Enclosing the natural occupation numbers of HGeP

HGeP is linear, in the order H–Ge–P along z. It has Ge–H = 1.53 Å and Ge–P = 2.01 Å. Ĥ is the Coulomb Hamiltonian of 10 electrons (38 more are frozen) in 9 orbitals: 10σ² 11σ² 12σ² 5π⁴ of Hartree–Fock (RHF) in cc-pVDZ, and the 4 virtual combinations closest to the STO-3G space. Its rounded integrals define a finite-basis problem, not the continuum one. Energies are in mEh, with totals counted from E(RHF) = −2416.588 Eh. The Fock levels are 10σ −809 (54% on P), 11σ −637 (45% on Ge), 12σ −424 (61% on P), 5π −316 (58% on P), 6π 139 (58% on Ge), 13σ 171 (36% on P) and 14σ 640 (52% on Ge). Percentages are uncertified weights of orbitals on atoms and, below, of vectors in excitations i → a of the RHF determinant (only the largest are listed).

ψ is the lowest of 1436 ¹A₁ states (in C₂v), and n₁ ≥ … ≥ n₉ are the eigenvalues of its spin-summed one-electron density matrix. Given sharp floors L under its energy and β under the next level, bound them from the energies E and occupations of trial states φ: configuration interaction truncated by excitation rank. Bounds are rounded outwards. Widths are taken from the printed bounds; other table entries, intermediate steps and diagnostics use unrounded values.

As an exception, sums of occupations come from their rounded bounds. The margin (±) from Weyl's inequality is rounded up.

The second ¹A₁ level (93% 5π → 6π), rounded down, is β = 121. A verified Cholesky factorization of Ĥ − β plus a rank-one term proves that only ψ lies below it (this step needs the whole matrix, and is not timed below). A converged Temple bound gives L ≈ −98.942. By Eckart, the angle between φ and ψ has sin²θ ≤ (E − L)/(β − L). Half of any orbital's occupation is a probability, sin²α, and no measurement separates two states by more than their angle, so α moves by at most θ. By min–max this holds for each n_k.

CISDTQ lies 0.43421 above L, so θ ≤ arcsin √(0.43421/219.942) ≈ 0.04445. Its n₆ = 0.0745 has α = 0.1942, so ψ's lies between 2 sin²(0.1942 − θ) and 2 sin²(0.1942 + θ), in [0.044, 0.112]. Its n₅ = 1.9298 has α = 1.3823, so ψ's lies between 2 sin²(1.3823 − θ) and 2 sin²(1.3823 + θ), in [1.893, 1.959]. Weyl's inequality with the trace distance gives only n₆ = 0.0745 ± 0.0889, which does not even prove it positive. The last column divides by the uncertified true n₆ = 0.0761.
φ | dimension | ms to find φ | E − L | θ ≤ | true θ (uncertified) | n₅ of φ | of ψ | n₆ of φ | of ψ | width/n₆
RHF | 1 | <0.1 | 98.9 | 0.736 | 0.33 | 2 | [1.100, 2] | 0 | [0, 0.900] | 12
CISD | 78 | 2 | 9.28 | 0.207 | 0.084 | 1.9473 | [1.738, 2] | 0.0560 | [0, 0.269] | 3.5
CISDT | 298 | 11 | 7.76 | 0.189 | 0.078 | 1.9459 | [1.759, 2] | 0.0581 | [0, 0.249] | 3.3
CISDTQ | 751 | 190 | 0.434 | 0.0445 | 0.015 | 1.9298 | [1.893, 1.959] | 0.0745 | [0.044, 0.112] | 0.89
CISDTQ5 | 1163 | 730 | 0.202 | 0.0304 | 0.0097 | 1.9290 | [1.904, 1.950] | 0.0753 | [0.053, 0.101] | 0.63
CISDTQ56 | 1380 | 1500 | 0.00362 | 0.00406 | 0.0010 | 1.9283 | [1.9252, 1.9313] | 0.0761 | [0.0730, 0.0793] | 0.083

With CISDTQ56's θ ≤ 0.00406:
occupation | φ's natural orbital | in φ | α | in ψ
n₁ | 82% 10σ | 1.9925 | 1.5096 | [1.9914, 1.9935]
n₂ | 83% 11σ | 1.9737 | 1.4559 | [1.9718, 1.9756]
n₃ | 89% 12σ | 1.9542 | 1.4189 | [1.9517, 1.9567]
n₄, n₅ | 100% 5π | 1.9283 | 1.3803 | [1.9252, 1.9313]
n₆, n₇ | 100% 6π | 0.0761 | 0.1963 | [0.0730, 0.0793]
n₈ | 100% 13σ | 0.0568 | 0.1693 | [0.0540, 0.0595]
n₉ | 100% 14σ | 0.0141 | 0.0841 | [0.0127, 0.0156]

The weak occupations, from n₆ on, add up to [0.212, 0.234], while 10 less the others gives [0.211, 0.235]. Between 0.02 and 1.98, a common rule for choosing active orbitals, lie n₂ to n₈, and provably no others. Lowering L by 0.1 would widen n₆ to [0.060, 0.094], by 1 to [0.033, 0.136] and by 10 to [0, 0.313].

Varying Ge–P, with new orbitals, CISDTQ56 gives:
Ge–P | E − L | β − L | θ ≤ | n₅ of φ | of ψ | n₆ of φ | of ψ
1.70 Å | 0.000895 | 289 | 0.00177 | 1.9537 (5π) | [1.9526, 1.9548] | 0.0506 (6π) | [0.0495, 0.0518]
2.01 Å | 0.00362 | 220 | 0.00406 | 1.9283 (5π) | [1.9252, 1.9313] | 0.0761 (6π) | [0.0730, 0.0793]
2.40 Å | 0.0148 | 154 | 0.00979 | 1.8863 (5π) | [1.877, 1.896] | 0.1185 (6π) | [0.109, 0.128]
2.70 Å | 0.0239 | 111 | 0.0147 | 1.8538 (5π) | [1.838, 1.869] | 0.1521 (6π) | [0.136, 0.169]
3.20 Å | 0.0204 | 59 | 0.0186 | 1.8100 (5π) | [1.787, 1.832] | 0.1983 (6π) | [0.176, 0.222]

So n₆ rises at each step from 1.70 Å to 3.20 Å.